Testing whether energies add for a three-term power-law potential in three dimensions

(a) A particle in three dimensions has H = −∇² + V with V = 4r² − 16/r + 6/r² (ħ²/2m = 1). E₀ is its lowest energy. The ground state has no node, so work among radial states. Here ∇²ψ = ψ″ + 2ψ′/r, with weight r². Let e₁ and e₂ be the corresponding energies with V replaced by V₁ = 4r² and by V₂ = 6/r² − 16/r. Prove or refute the claim E₀ ≥ e₁ + e₂.
(b) A particle in three dimensions has H = −∇² + V with V = 4r² − 16/r + 14/r² (ħ²/2m = 1). E₀ is its lowest energy with angular momentum ℓ = 2. Writing ψ = r²Yf(r), with Y a spherical harmonic, makes f a radial function in 7 dimensions, with ∇²f = f″ + 6f′/r and weight r⁶. Let e₁ and e₂ be the corresponding energies with V replaced by V₁ = 4r² and by V₂ = 14/r² − 16/r. Prove or refute the claim E₀ ≥ e₁ + e₂.

Bounds are rounded outwards (lower ones down, upper ones up). Percentages and bounds on e₁ + e₂ come from the rounded numbers as printed.

(a) Adding the two Hamiltonians counts the kinetic energy twice, so the claim is not automatic. For real W(r), integrating ‖ψ′ + Wψ‖² by parts gives H = A†A + U, with A = d/dr + W and U = V + div W − W², where div W = W′ + 2W/r (it is enough to treat ψ that vanish near r = 0). As A†A ≥ 0, H ≥ inf U, and a number lies under U if the difference can be written with no negative term.

For V₁. With W = ar, U = (4 − a²)r² + 3a, and inf U is largest near a = 2.00. For W = 2r,
  div W = 6 and W² = 4r²
  U = 6
so e₁ ≥ 6.

For V₂. With W = b + a/r, U = −b² + (−2ab + 2b − 16)/r + (−a² + a + 6)/r², and inf U is largest near a = −2.00 and b = 2.67. For W = 8/3 − 2/r,
  div W = 16/(3r) − 2/r² and W² = 64/9 − 32/(3r) + 4/r²
  U = −64/9
so e₂ ≥ −64/9 > −7.12.

For V. Take ψ = φ = r³ e^(−5r), so that ψ′/φ = 3/r − 5. Averaging over the normalized φ², ⟨rⁿ⁺¹⟩/⟨rⁿ⟩ = (n + 9)/10, so ⟨1/r²⟩ = 25/14, ⟨1/r⟩ = 5/4 and ⟨r²⟩ = 9/10. Then
  kinetic = ⟨25 − 30/r + 9/r²⟩ = 25 − 75/2 + 225/14 = 25/7
  potential = ⟨4r² − 16/r + 6/r²⟩ = 18/5 − 20 + 75/7 = −199/35
and E₀ ≤ 25/7 − 199/35 = −74/35 < −2.11.

So E₀ ≤ −2.11 < −1.12 ≤ e₁ + e₂, and the claim is false. Numerically (uncertified) e₁ ≈ 6.000, e₂ ≈ −7.111 and E₀ ≈ −2.192, so the sum is off by 17% of the zero-point energy (6.53).

(b) For real W(r), integrating ‖f′ + Wf‖² by parts gives H = A†A + U, with A = d/dr + W and U = V + div W − W², where div W = W′ + 6W/r (it is enough to treat f that vanish near r = 0).

For V₁. With W = ar, U = (4 − a²)r² + 7a, and inf U is largest near a = 2.00. For W = 2r,
  div W = 14 and W² = 4r²
  U = 14
so e₁ ≥ 14.

For V₂. With W = a, U = −a² + (6a − 16)/r + 14/r², and inf U is largest near a = 1.04. For W = 1,
  div W = 6/r and W² = 1
  U = −1 − 10/r + 14/r²
  r²(U + 39/14) = 25r²/14 − 10r + 14 = (25/14)(r − 14/5)² ≥ 0
so e₂ ≥ −39/14 > −2.79.

For V. The state f = r² e^(−a²r²/2) has ⟨rⁿ⁺²⟩/⟨rⁿ⟩ = (n + 11)/(2a²) and ⟨r⟩ = 256/(63√π·a), and kinetic energy 43a²/18. So ⟨H⟩ = 43a²/18 + 22/a² − 4096a/(315√π) + 28a²/9, which has a minimum near a = 1.62, and a = 5/3 gives E₀ ≤ 1075/162 + 198/25 − 4096/(189√π) + 700/81 < 10.98.

So E₀ ≤ 10.98 < 11.21 ≤ e₁ + e₂, and the claim is false. Numerically (uncertified) e₁ ≈ 14.000, e₂ ≈ −2.560 and E₀ ≈ 10.853, so the sum is off by 6.5% of the height above the bottom of the well (9.00).